Sums of squares for the gap of a qutrit chain with a matrix-product ground state

On an infinite chain with the states |0⟩, |1⟩, |2⟩, Ω has amplitudes ⋯A(s₁)A(s₂)⋯, where
A(0) = [[1,−1], [−2,1]]
A(1) = [[1,1], [1,1]]
A(2) = [[2,−1], [1,1]]
In H = Σhᵢ, each h projects 2 adjacent sites on the kernel of their density matrix in Ω. Bound the bulk gap Δ.

All bounds are rounded outwards (lower ones down, upper ones up). The percentage width comes from the printed bounds, as does the percentage after “at least”, which is rounded down.

The entries of A(s₁)A(s₂) give the 2-site states that occur in Ω:
(1,1): 3|00⟩ + |02⟩ − |10⟩ + 2|11⟩ + 3|12⟩ + 4|20⟩ + |21⟩ + 3|22⟩
(1,2): −2|00⟩ − 2|02⟩ + 2|11⟩ − 3|20⟩ + |21⟩ − 3|22⟩
(2,1): −4|00⟩ − |01⟩ − 3|02⟩ − |10⟩ + 2|11⟩ + 3|12⟩ − |20⟩ + 2|21⟩ + 3|22⟩
(2,2): 3|00⟩ − |01⟩ + 3|02⟩ + 2|11⟩ + 2|21⟩
They span 4 of 9 dimensions. Products of length 2 span all 2×2 matrices and 3 sites have exactly 4 zero-energy states. So on any longer stretch those differ only by their end indices, and Ω is the infinite chain's only one. The range of h is the orthogonal complement, spanned by these vectors:
2|01⟩ − |11⟩ + 2|21⟩
3|10⟩ + |12⟩
|00⟩ − 2|01⟩ − |02⟩ − |10⟩ − 2|11⟩ + |12⟩ + |21⟩ − |22⟩
2|00⟩ − |01⟩ − 3|02⟩ + |10⟩ − 2|12⟩ + |21⟩ + |22⟩
|00⟩ + 2|01⟩ + |02⟩ − |10⟩ + 2|12⟩ − 3|20⟩ − 2|21⟩ + |22⟩

The transfer map E(X) = ΣA(s)XA(s)ᵀ is [[6,−2,−2,3], [1,4,2,−1], [1,2,4,−1], [6,0,0,3]] on X₁₁,X₁₂,X₂₁,X₂₂. From (x − 2)(x − 9)(x² − 6x + 4) = 0 its top eigenvalue is λ = 9, with left eigenvector L = [[18,−12], [−12,13]] and right R = diag(1, 1). The next in modulus is 5.24, so the correlation length is 1.85.

One site has density matrix [[173,−1,101], [−1,14,8], [101,8,92]]/279. A single mode Σₓe^(ikx)(Oₓ − ⟨O⟩)Ω is orthogonal to Ω, so Δ is at most its energy f/S, where f and S are the Fourier sums over all x of ⟨O₀†HOₓ⟩ and of the connected Cₓ = ⟨O₀†Oₓ⟩. Cₓ and S come from unrounded values:
O | ⟨O⟩ | C₀, C₁, C₂ | f | k | S | Δ ≤
|0⟩⟨0| | 173/279 | 0.236, 88/8649, 0.0335 | 0.1705 − 0.01484 cos k | 0 | 0.4286 | 0.364
|0⟩⟨1| | −1/279 | 0.0502, 10/25947, 0.000164 | 0.0845 − 0.00231 cos k | 0 | 0.0523 | 1.58
|0⟩⟨2| | 101/279 | 0.199, 0.0613, 0.0223 | 0.1926 + 0.04203 cos k | 0 | 0.4070 | 0.577
|1⟩⟨0| | −1/279 | 0.620, 10/25947, 0.000164 | 1.18 − 0.0370 cos k | 0 | 0.622 | 1.84
|1⟩⟨1| | 14/279 | 0.0477, 0.0198, 0.0136 | 0.03209 − 0.001631 cos k | 0 | 0.1531 | 0.199
|1⟩⟨2| | 8/279 | 0.329, 0.00874, 0.00360 | 0.553 − 0.0254 cos k | 0 | 0.362 | 1.46
|2⟩⟨0| | 101/279 | 0.489, 0.0613, 0.0223 | 0.295 − 0.0424 cos k | 0 | 0.697 | 0.363
|2⟩⟨1| | 8/279 | 0.0494, 0.00874, 0.00360 | 0.0388 − 0.00417 cos k | 0 | 0.0822 | 0.422
|2⟩⟨2| | 92/279 | 0.221, −0.0191, 0.00339 | 0.193465 − (39233/1920357) cos k | π | 91490/349029 | 0.816
Optimizing a plane wave of one tensor B that replaces the A's on 1, 2, 3, 4, 5 sites (8, 24, 72, 216, 648 parameters, 2 s) gives Δ ≤ 0.0602, 0.0576, 0.0569, 0.0564, 0.0562 at k = 0.

Lower bounds. Let εₘ be the least nonzero level of m consecutive terms with open ends. Terms more than 1 apart commute, so their products are ≥ 0, and ‖h‖ ≤ 1. Squaring the block and adding its translates, as Knabe did, then gives Δ ≥ (mεₘ − 1)/(m − 1), which no length below makes positive. More flexibly, a semidefinite program makes Σᵢⱼhᵢhⱼ/(m − |i − j|) − γΣhᵢ/m + Y⊗1 − 1⊗Y ≥ 0 on the block, where Y acts on the excited states of m − 1 terms, within each class of strings that they connect. Over all translates Y cancels and only distant products are missing, so H² ≥ γH and Δ ≥ γ.
m | largest matrix | εₘ ≥ | unknowns in Y | γ | seconds
2 | 27 | 0.1902 | 15 | fails (≈ −0.28) | <0.01
3 | 81 | 0.1134 | 276 | 0.00585 | 0.09
4 | 243 | 0.0784 | 3003 | 0.0276 | 8

What mattered at m = 3. Each version of that inequality is limited by a worst block state (uncertified), whose products at distance 0, 1, … add up to about the best γ, in units of its energy. With Y = 0 it has 27, 52, 21% of its energy on successive terms, whereas Y forces equal shares.
version | products by distance | γ
Y = 0 | 1.000, −1.342, 0.050 | none
no products beyond distance 1 | 1.000, −1.162 | none
full | 1.0000, −1.0496, 0.0555 | 0.00585

So 0.0276 ≤ Δ ≤ 0.0562, a width of 51% of the upper bound. The level ε₄ exceeds Δ by at least 39%. A ring of 9 sites has gap 0.0440 (uncertified).